Ground-state phase diagram of the hard-core lattice gas on the strained honeycomb lattice

The infinite strained honeycomb lattice has sites (0,0), (0,2), repeated with periods (1,3) and (−1,3), with metric R² = 4x² + y². Each site has an occupation n = 0 or 1, and H = Σ V nᵢnⱼ − Σ μ nᵢ, counting each pair once, with couplings labelled by symmetry class. No two particles may form a pair of class 1.

class | R² | example | pairs per site
1 | 4 | (0,0) to (0,2) | 1/2
2 | 5 | (1,−1) to (0,0) | 1
3 | 13 | (0,0) to (1,3) | 2
4 | 16 | (0,0) to (2,0) | 1

Bound the ground-state energy per site, E₀, for all real V₂, V₃, V₄ and μ.

With spatial averages θ = ⟨n⟩ and P = ⟨nᵢnⱼ⟩, the energy per site is E = −μθ + V₂P₂ + 2V₃P₃ + V₄P₄. An inequality that holds in every state of a small cluster can be averaged over all the cluster's symmetry images. That makes it a linear constraint on these moments in any configuration, periodic or not. Below, a, b, c, … are the values on a cluster's sites, in order, and brackets give the classes of their pairs.

On the pair a (0,0), b (2,0) [in class 4], L₁ = ⟨b(1−a)⟩ = θ − P₄ ≥ 0.
On the triangle a (1,−1), b (0,0), c (0,2) [bc excluded; ab in class 2; ac in 3], the integer N = b+c−a has ⟨N⟩ = θ and ⟨N²⟩ = 3θ − 2P₂ − 2P₃, so N(N−1) ≥ 0 gives L₂ = θ − P₂ − P₃ ≥ 0.
On (1,−1), (0,0), (2,0) [ab, ac in 2; bc in 4], (b+c−a)(b+c−a−1) ≥ 0 gives L₃ = θ − 2P₂ + P₄ ≥ 0.
On (0,0), (2,0), (1,3) [ac, bc in 3; ab in 4], (a+b−c)(a+b−c−1) ≥ 0 gives L₄ = θ − 2P₃ + P₄ ≥ 0.
On the sites of L₂, (a+b+c−1)(a+b+c−2) ≥ 0 gives L₅ = 1 − 3θ + P₂ + P₃ ≥ 0.
On the sites of L₃, (a+b+c−1)(a+b+c−2) ≥ 0 gives L₆ = 1 − 3θ + 2P₂ + P₄ ≥ 0.
On a (−1,−1), b (1,−1), c (0,0), d (0,2) [cd excluded; ac, bc in 2; ad, bd in 3; ab in 4], N = a+b+c+d has ⟨N⟩ = 4θ and ⟨N²⟩ = 4θ + 4P₂ + 4P₃ + 2P₄, so (N−1)(N−2) ≥ 0 gives L₇ = 1 − 4θ + 2P₂ + 2P₃ + P₄ ≥ 0.
On (0,0), (2,0), (1,5) [ab in 4; ac, bc in a further class 6, with R² = 29], (a+b−c)(a+b−c−1) ≥ 0 gives θ + P₄ − 2P₆ ≥ 0. On the parallelogram a (1,−3), b (1,−1), c (0,0), d (0,2) [ab, cd excluded; bc in 2; ac, bd in 3; ad in 6], N = a+b+c+d has ⟨N⟩ = 4θ and ⟨N²⟩ = 4θ + 2P₂ + 4P₃ + 2P₆, so (N−1)(N−2) ≥ 0 gives 1 − 4θ + P₂ + 2P₃ + P₆ ≥ 0. Adding these two with weights 1 and 2 cancels P₆ and leaves L₈ = 2 − 7θ + 2P₂ + 4P₃ + P₄ ≥ 0.
On a (−1,−3), b (1,−3), c (−1,−1), d (1,−1), e (−2,0), f (0,0), g (2,0), k (−2,2), l (0,2), m (2,2), o (−1,3), p (1,3), add these lines, whose means follow the arrows:
  −(a + b) − 3(c + d + e + g + k + m) − 4(o + p) − 6(f + l) → −40θ
  4(lo + lp) + 3(ce + dg) + 2(cf + df + ko + mp) → 22P₂
  2(ae + bg + fo + fp) + af + bf + ck + dm → 12P₃
  2(kl + lm + op) + ef + fg − 2ab → 6P₄
  fk + fm − (ad + bc) → 0, in a further class 5, with R² = 20
Over 972 allowed states the least sum is −12, so L₉ = 6 − 20θ + 11P₂ + 6P₃ + 3P₄ ≥ 0.

These, with the obvious P₂ ≥ 0, P₃ ≥ 0 and P₄ ≥ 0, enclose a polytope with 12 vertices. As E is linear, its least value at a vertex bounds E₀ from below.

vertex | k with Lₖ = 0 | θ | P₂ | P₃ | P₄ | E
I | 1, 2, 4, 5, 6 | 1/2 | 0 | 1/2 | 1/2 | (2V₃ + V₄ − μ)/2
II | 1, 2, 3, 4 | 0 | 0 | 0 | 0 | 0
III | 1, 2, 3, 5, 8 | 1/2 | 1/2 | 0 | 1/2 | (V₂ + V₄ − μ)/2
IV | 2, 3, 4, 5, 6, 7, 8 | 1/2 | 1/4 | 1/4 | 0 | (V₂ + 2V₃ − 2μ)/4
V | 3, 7, 8 | 1/3 | 1/6 | 0 | 0 | (V₂ − 2μ)/6
VI | 4, 6, 7 | 1/3 | 0 | 1/6 | 0 | (V₃ − μ)/3
VII | 1, 5, 7, 8 | 1/3 | 0 | 0 | 1/3 | (V₄ − μ)/3
VIII | 7 | 1/4 | 0 | 0 | 0 | −μ/4
IX | 6, 7, 9 | 3/8 | 0 | 3/16 | 1/8 | (3V₃ + V₄ − 3μ)/8
X | 5, 7, 9 | 3/8 | 0 | 1/8 | 1/4 | (2V₃ + 2V₄ − 3μ)/8
XI | 5, 6, 7, 9 | 4/9 | 1/9 | 2/9 | 1/9 | (V₂ + 4V₃ + V₄ − 4μ)/9
XII | 5, 6, 9 | 3/7 | 0 | 2/7 | 2/7 | (4V₃ + 2V₄ − 3μ)/7

Periodic structures realize these:
I: particles only where y ≡ 2 mod 3 (2-site cell).
II: the empty lattice.
III: particles only where y ≡ 0, 5 mod 6 (4-site cell).
IV: particles only where x + y ≡ 0 mod 4 (4-site cell).
V: particles only where x + y ≡ 0 mod 3 (6-site cell).
VI: particles only where 3x − y ≡ 0, 1 mod 9 (6-site cell).
VII: particles only where y ≡ 0, 5 mod 9 (6-site cell).
VIII: particles only at (0,0), (2,2), with periods (2,6), (−2,6) (8-site cell).
IX: particles only where 3x − 7y ≡ 0, 6, 22, 28, 30, 46 mod 48 (16-site cell).
X: particles only where 6x + y ≡ 0, 3, 11, 14, 15, 23 mod 24 (16-site cell).
XI: particles only at (2,−4), (1,−1), (3,−1), (0,0), (4,2), (1,3), (3,3), (2,6), with periods (3,9), (−3,9) (18-site cell).

No structure was found for XII, so the bounds do not meet everywhere. At μ = 52, V₂ = 30, V₃ = 7, V₄ = 8, for example, XII and IX give −16 ≤ E₀ ≤ −127/8, a gap of 0.79% of the range of the realized vertices' energies, −127/8 to 0. A realized vertex is a ground state wherever no adjacent vertex (in brackets) is lower, for example:
IX: μ ≥ V₃ + 3V₄ (VI), V₄ ≥ V₃ (X), 8V₂ + 5V₃ ≥ V₄ + 5μ (XI), 11V₃ + 9V₄ ≥ 3μ (XII).
X: 2V₄ + μ ≥ 6V₃ (VII), V₃ ≥ V₄ (IX), 8V₂ + 14V₃ ≥ 10V₄ + 5μ (XI), 18V₃ + 2V₄ ≥ 3μ (XII).
XI: 5V₂ + 2V₃ ≥ 4V₄ + 2μ (IV), V₄ + 5μ ≥ 8V₂ + 5V₃ (IX), 10V₄ + 5μ ≥ 8V₂ + 14V₃ (X), 8V₃ + 11V₄ + μ ≥ 7V₂ (XII).

The last table starts from the box in which each moment has its own range, and admits the Lₖ by cluster size. It counts the region's vertices and those that a structure realizes. The searches whose results were kept took 0.6 s.

inequalities | vertices | realized | relative volume
none | 16 | 1 | 309
up to 2 sites | 12 | 1 | 154
up to 3 sites | 8 | 6 | 1.09
up to 4 sites | 9 | 8 | 1.0003
up to 12 sites | 12 | 11 | 1.0000